Vibrational levels v = 0 to 4 of ²⁷Al²⁸Si

The ⁴Σ⁻ state of ²⁷Al²⁸Si, not rotating and with electron spin ignored, is modelled in cm⁻¹ on the whole line by

H = −2.074 d²/dx² + V, V = 17630y² + 300y³ + 900y⁴ + 1400y⁵ + 2100y⁶, y = 1 − e⁻ˣ < 1.

Here x = 1.3(r − 2.427) for a bond length r in Å, and the reduced mass 13.735 u gives the kinetic coefficient K = 2.074. V was fitted to CCSD(T)/def2-TZVPP energies from 2.15 to 2.90 Å (rms error 0.4 cm⁻¹ about its unrounded minimum) and made to keep a single well outside that range; the rounded numbers define H.

Enclose the eigenvalues E₀ < … < E₄. Could a single Morse curve have these 5 levels? All claims are about this model, not about experiment.

Bounds, including derived ones and any figure marked "at least", are rounded outwards (lower ones down, upper ones up). Unless stated otherwise, widths and differences come from the printed numbers.

A lower bound on E₄ from a trial function needs one on E₅ first. The Morse curve M = 17700(y + 0.0007)² − 4 lies under V, since V − M ≈ 3.991 − 24.78y − 70y² + 300y³ + 900y⁴ + 1400y⁵ + 2100y⁶ is never negative for y ≤ 1 (Sturm's theorem). Its levels, 383.4643(v + ½) − 2.074(v + ½)² − 4, are lower bounds by the min–max principle: E₀ ≥ 187.2, E₁ ≥ 566.5, E₂ ≥ 941.6, E₃ ≥ 1312.7, E₄ ≥ 1679.5 and E₅ ≥ 2042.3.

As trial functions take φ_v = exp(−(92.06 − v)x − 92.5e⁻ˣ) L_v^(184.12 − 2v)(185e⁻ˣ), with L a Laguerre polynomial. They are the eigenfunctions of a Morse curve close to 17746(y + 0.000649)², and their mean energies ε and variances σ² are rational. Kato's inequalities, ε − σ²/(β − ε) ≤ E_v ≤ ε + σ²/(ε − α) for E_(v−1) ≤ α < ε < β ≤ E_(v+1), pass each level's best bound so far to its neighbour. Going down, the first step is 1684.15889 − 13.259/(2042.3 − 1684.15889) for E₄. Going up from E₀ ≤ 190.7970, the first step is 569.53931 + 4.8000/378.74231 for E₁.

v | ε | σ² | lower | upper
0 | 190.79690 | 2.282 | 190.7908 | 190.7970
1 | 569.53931 | 4.8000 | 569.5265 | 569.5520
2 | 944.64245 | 4.9616 | 944.6290 | 944.6557
3 | 1316.16383 | 5.7271 | 1316.1482 | 1316.1793
4 | 1684.15889 | 13.259 | 1684.1218 | 1684.1950

Lehmann's method uses all functions at once: if (H − λ)(H − 2042.3) is negative on a j-dimensional space, at least j levels lie between λ and 2042.3, and as at most 5 lie below that, E_(5−j) > λ. Take exp(−(88.06 + k)x − 92.5e⁻ˣ) for k = 0, …, N − 1, which span φ₀ to φ₄ at N = 5. With Ritz values from above, the widths, in parts per million of the fundamental (378.7 cm⁻¹), are as follows. The first row is the table above, and the others are taken before rounding. Only the first row's time includes optimizing the exponents.

functions | E₀ | E₁ | E₂ | E₃ | E₄ | time
one each | 16 | 67 | 71 | 82 | 190 | 500 ms
N = 5 | <0.001 | 0.020 | 5.6 | 17 | 90 | 8 ms
N = 9 | <0.001 | <0.001 | <0.001 | 0.0097 | 3.5 | 10 ms
N = 13 | <0.001 | <0.001 | <0.001 | <0.001 | <0.001 | 20 ms

For v = 2, ε is provably below E_v (by 0.0013), so the mean alone would have been a false upper bound. The best of these enclosures for ²⁷Al²⁸Si, rounded outwards, are:

v | E_v | E_v − 2E_(v−1) + E_(v−2)
0 | [190.79155, 190.79156] | –
1 | [569.53824, 569.53825] | –
2 | [944.64373, 944.64374] | [−3.64122, −3.64118]
3 | [1316.16155, 1316.16156] | [−3.58769, −3.58765]
4 | [1684.14223, 1684.14224] | [−3.53716, −3.53712]

A Morse spectrum has equal second differences, so these levels are not one. Extrapolating it from the lowest three gives 6E₂ − 8E₁ + 3E₀ for v = 4. That lies in [1683.93103, 1683.93120], and is too low by at least 0.21 cm⁻¹.

Gaps and ratios use the printed bounds unless stated. Intermediate decimals and uncertified values are each rounded from full precision.